16 free fermions in a floor plan of four rectangles

· A B
C D ·

The lettered columns are 2, 3 and 3 wide, and the rows, from the top, 2 and 2 high. Spinless fermions fill the lowest 16 levels λₙ of the continuum −∇² in their union, which has hard walls. Bound each level and the total energy. Which particle numbers close a shell?

Bounds, including those on the gaps between levels, are rounded outwards (lower ones down, upper ones up). Gaps and percentages come from the printed bounds.

With area 22, the Li–Yau bound on the sum is 2π×16²/22 ≥ 73.11. Cutting the region into rectangles, and freeing each side that isn't entirely wall, lowers every level. A rectangle's levels are π² times the sum of (half-waves/length)² along x and y:

piece | size | hard on | levels/π²
AD | 3×4 | bottom, top | 0 + (1/4)² = 1/16; (1/3)² + (1/4)² = 25/144; 0 + (1/2)² = 1/4; (1/3)² + (1/2)² = 13/36; (2/3)² + (1/4)² = 73/144; 0 + (3/4)² = 9/16; (1/3)² + (3/4)² = 97/144; (2/3)² + (1/2)² = 25/36; 0 + 1 = 1; (2/3)² + (3/4)² = 145/144; too high: 1 + (1/4)² = 17/16
B | 3×2 | right, bottom, top | (1/6)² + (1/2)² = 5/18; (1/2)² + (1/2)² = 1/2; (5/6)² + (1/2)² = 17/18; (1/6)² + 1 = 37/36; too high: (1/2)² + 1 = 5/4
C | 2×2 | left, bottom, top | (1/4)² + (1/2)² = 5/16; (3/4)² + (1/2)² = 13/16; too high: (1/4)² + 1 = 17/16

Hard partitions raise every level:

piece | size | levels/π²
AB | 6×2 | (1/6)² + (1/2)² = 5/18; (1/3)² + (1/2)² = 13/36; (1/2)² + (1/2)² = 1/2; (2/3)² + (1/2)² = 25/36; (5/6)² + (1/2)² = 17/18; (1/6)² + 1 = 37/36; (1/3)² + 1 = 10/9; (1/2)² + 1 = 5/4; 1 + (1/2)² = 5/4; too high: (2/3)² + 1 = 13/9
CD | 5×2 | (1/5)² + (1/2)² = 29/100; (2/5)² + (1/2)² = 41/100; (3/5)² + (1/2)² = 61/100; (4/5)² + (1/2)² = 89/100; (1/5)² + 1 = 26/25; (2/5)² + 1 = 29/25; 1 + (1/2)² = 5/4; too high: (3/5)² + 1 = 34/25

Crouzeix–Raviart levels μₙ on triangles of diameter at most h give 1/λₙ ≤ 1/μₙ + (0.1893h)² (Liu). This proves λ₁₈ ≥ 13.5, which lets the Lehmann–Goerisch method turn 17 piecewise polynomial Ritz functions into lower bounds. Level by level, there are four lower bounds and two upper ones:

n | ≥ cut | ≥ enclosing 8×4 box | ≥ Liu | ≥ Lehmann | ≤ Ritz | ≤ partitioned
1 | 0.61 | 0.77 | 1.44 | 1.45290 | 1.45291 | 2.75
2 | 1.71 | 1.23 | 2.62 | 2.64401 | 2.64402 | 2.87
3 | 2.46 | 2.00 | 3.25 | 3.27052 | 3.27053 | 3.57
4 | 2.74 | 2.62 | 3.79 | 3.81915 | 3.81916 | 4.05
5 | 3.08 | 3.08 | 4.34 | 4.37872 | 4.37874 | 4.94
6 | 3.56 | 3.08 | 5.31 | 5.35997 | 5.35998 | 6.03
7 | 4.93 | 3.85 | 6.43 | 6.49365 | 6.49366 | 6.86
8 | 5.00 | 4.47 | 6.51 | 6.57694 | 6.57696 | 8.79
9 | 5.55 | 4.93 | 8.04 | 8.14267 | 8.14273 | 9.33
10 | 6.64 | 5.70 | 8.55 | 8.67472 | 8.67476 | 10.15
11 | 6.85 | 6.16 | 9.28 | 9.43374 | 9.43384 | 10.27
12 | 8.01 | 6.16 | 10.18 | 10.34627 | 10.34648 | 10.97
13 | 9.32 | 6.32 | 10.53 | 10.69373 | 10.69389 | 11.45
14 | 9.86 | 6.93 | 10.87 | 11.04337 | 11.04364 | 12.34
15 | 9.93 | 8.01 | 11.35 | 11.55571 | 11.55658 | 12.34
16 | 10.14 | 8.01 | 12.12 | 12.33584 | 12.33713 | 12.34

Below, bracketing sums the cut and partitioned columns, and the finer Liu row and the last row sum theirs. The other rows are separate runs. Rows with a polynomial degree use Lehmann–Goerisch and Ritz, on meshes that are plain or graded towards the re-entrant corners. Liu's totals are compared with the last upper bound.

method | size | total ≥ | total ≤ | gap/upper | time
bracketing | 3 and 2 pieces | 90 | 130 | 31% | –
Liu, h = 0.71 | 452 edges | 96.48 | – | 17% | 70 ms
Liu, h = 0.18 | 7568 edges | 114.6 | – | 1.4% | 1.4 s
degree 2 | 133 functions | 91 | 121 | 25% | 30 ms
degree 3 | 319 functions | 114.0 | 116.7 | 2.3% | 40 ms
degree 3, graded | 523 functions | 114.7 | 116.5 | 1.5% | 60 ms
degree 5, graded | 2091 functions | 116.2219 | 116.2251 | 0.0028% | 0.2 s

With λ₁₇ ≥ 12.49059, the lower bounds' mean spacing is 0.690. The widest proved gaps follow eight particles (at least 1.56, or 2.3 spacings), one particle (at least 1.19, or 1.7 spacings) and six particles (at least 1.13, or 1.6 spacings). Even the narrowest, after seven particles, is at least 0.083, so all 16 levels are simple.